The kinetic energy of HSiC⁻ from energy bounds alone

HSiC⁻ is linear, in the order H–Si–C along z. It has Si–H = 1.52 Å and Si–C = 1.69 Å. Ĥ is the Coulomb Hamiltonian of 10 electrons (12 more are frozen) in 9 orbitals: 5σ² 6σ² 7σ² 2π⁴ of Hartree–Fock (RHF) in aug-cc-pVDZ, and the 4 virtual combinations closest to the STO-3G space. Its rounded integrals define a finite-basis problem, not the continuum one. Energies are in mEh, with totals counted from E(RHF) = −327.176 Eh. The Fock levels are 5σ −607 (59% on C), 6σ −412 (46% on H), 7σ −166 (74% on C), 2π −85 (55% on Si), 8σ 422 (43% on Si), 3π 449 (55% on C) and 9σ 991 (59% on Si). Percentages are uncertified weights of orbitals on atoms and, below, of vectors in excitations i → a of the RHF determinant (only the largest are listed).

ψ is the lowest of 1436 ¹A₁ states (in C₂v), and A is the kinetic energy, ½Σp² over the 10 active electrons (in Eh). Operators are projected on these states. Enclose ⟨A⟩ in ψ from the concavity of the lowest energy of Ĥ + λA, using a sharp floor under the second level and these trial states, found anew at each λ in fixed orbitals: configuration interaction with at most a given number of unpaired electrons, the seniority. Bounds are rounded outwards. Widths are taken from the printed bounds; other table entries, intermediate steps and diagnostics use unrounded values.

As exceptions, the worked example's bounds on ⟨A⟩, its δ, each λ* and ratios quoted in the text come from the printed numbers. The Ritz bound U is rounded up, and Temple's L down.

Shell by shell, RHF gives 2×1.518 (5σ) + 2×1.007 (6σ) + 2×1.308 (7σ) + 4×0.805 (2π) ≈ 10.89. A's spectrum lies between A₋ = 10.3 and A₊ = 21.8. With ψ as a trial state, the lowest ¹A₁ level of Ĥ + λ(A − 10.9) obeys E₀(λ) ≤ E₀(0) + λ(⟨A⟩ − 10.9). So ⟨A⟩ is enclosed by a Ritz bound U ≥ E₀(0) and Temple's L = E − σ²/(β − E) ≤ E₀(±λ), where E and σ are a trial state's mean energy and spread. β is the second level (at λ = 0, 92% 2π → 3π) rounded down, and is proved by an untimed Cholesky factorization after lifting the lowest state. λ is in mEh per Eh.

Seniority 4 (1066 functions) has U = −119.1. At λ = 100, L = −107.42 − 58.568²/(242 + 107.42) ≈ −117.3, so ⟨A⟩ ≥ 10.9 + (−117.3 + 119.1)/100 ≈ 10.91. At λ = −50, L = −134.96 − 65.471²/(79 + 134.96) ≈ −155.0, so ⟨A⟩ ≤ 10.9 + (−119.1 + 155.0)/50 ≈ 11.62.
λ | E | σ | β | L | ⟨A⟩
−200 | −263.0 | 99.6 | −180 | −382.5 | ≤ 12.22
−100 | −160.3 | 74.3 | 6 | −193.5 | ≤ 11.65
−50 | −135.0 | 65.5 | 79 | −155.0 | ≤ 11.62
−20 | −124.5 | 61.6 | 119 | −140.2 | ≤ 11.96
0 | −119.2 | 59.8 | 145 | −132.7 | –
20 | −115.0 | 58.5 | 170 | −127.0 | ≥ 10.50
50 | −110.5 | 57.6 | 199 | −121.3 | ≥ 10.85
100 | −107.4 | 58.6 | 242 | −117.3 | ≥ 10.91
200 | −113.8 | 66.1 | 315 | −124.0 | ≥ 10.87
500 | −191.8 | 94.5 | 478 | −205.1 | ≥ 10.72

Summed over excited states, the uncertified curvature −E₀″(0) is χ = 2×0.208²/273 (61% 7σ → 8σ) + 2×0.273²/561 (34% 2π² → 3π²) + 2×0.322²/682 (38% 7σ² → 3π²) + 2×0.343²/717 (15% 6σ → 8σ) + … ≈ 0.00298. If the uncertainty δ = U − L(0) = 13.6 and χ stayed constant, ±λ would give a width of 2δ/λ + χλ, which is least, 0.57, at λ* = √(27.2/0.00298) ≈ 96. Of the actual 0.71, rounding aside, about 63% comes from the errors of L, 30% from curvature and the rest from the error of U.

For each trial space, trying round λ in a range set by λ*, the excitation gap and A's spread, and with the width in units of 0.261, the distance from RHF's 10.886 to the uncertified true 11.147:
trial | dimension | ms each | δ | λ* | best λ tried | lower | upper | width
RHF | 1 | <0.1 | 1000 | 820 | 500, −50 | A₋ | A₊ | 44
seniority 0 | 126 | 1 | 420 | 530 | 500, −100 | A₋ | A₊ | 44
seniority 2 | 546 | 30 | 290 | 440 | 500, −100 | 10.4 | 15.9 | 21
seniority 4 | 1066 | 200 | 14 | 96 | 100, −50 | 10.91 | 11.62 | 2.7
seniority 6 | 1366 | 390 | 3.5 | 48 | ±50 | 11.02 | 11.33 | 1.2

From seniority 4 to seniority 6, δ shrinks 4.0-fold and the width 2.3-fold. The RHF value, 10.886, is first excluded by seniority 4, and seniority 6 proves that correlation in this space raises ⟨A⟩ by 0.13 to 0.45 Eh. Of the uncertified shift, 0.261, changes of occupation (chiefly 6σ −0.026, 7σ −0.057, 2π −0.134, 8σ +0.072 and 3π +0.147) supply 0.238. The other 0.023 is off-diagonal, A_pq times the density matrix, with its largest terms from 6σ–8σ (2×0.470×0.0338 ≈ 0.032) and 7σ–9σ (2×0.293×(−0.0183) ≈ −0.011).

Varying Si–C, with new orbitals, seniority 6 gives:
Si–C | RHF value | β − U | δ | λ | lower | upper
1.50 Å | 11.65 | 276 | 3.2 | ±50 | 11.74 | 12.02
1.69 Å | 10.89 | 265 | 3.5 | ±50 | 11.02 | 11.33
2.00 Å | 10.3 | 204 | 4.5 | ±50 | 10.46 | 10.84
2.30 Å | 10.19 | 167 | 4.7 | ±50 | 10.35 | 10.76
2.70 Å | 10.25 | 129 | 3.9 | ±50 | 10.43 | 10.86

So ⟨A⟩ falls at each step up to 2.00 Å.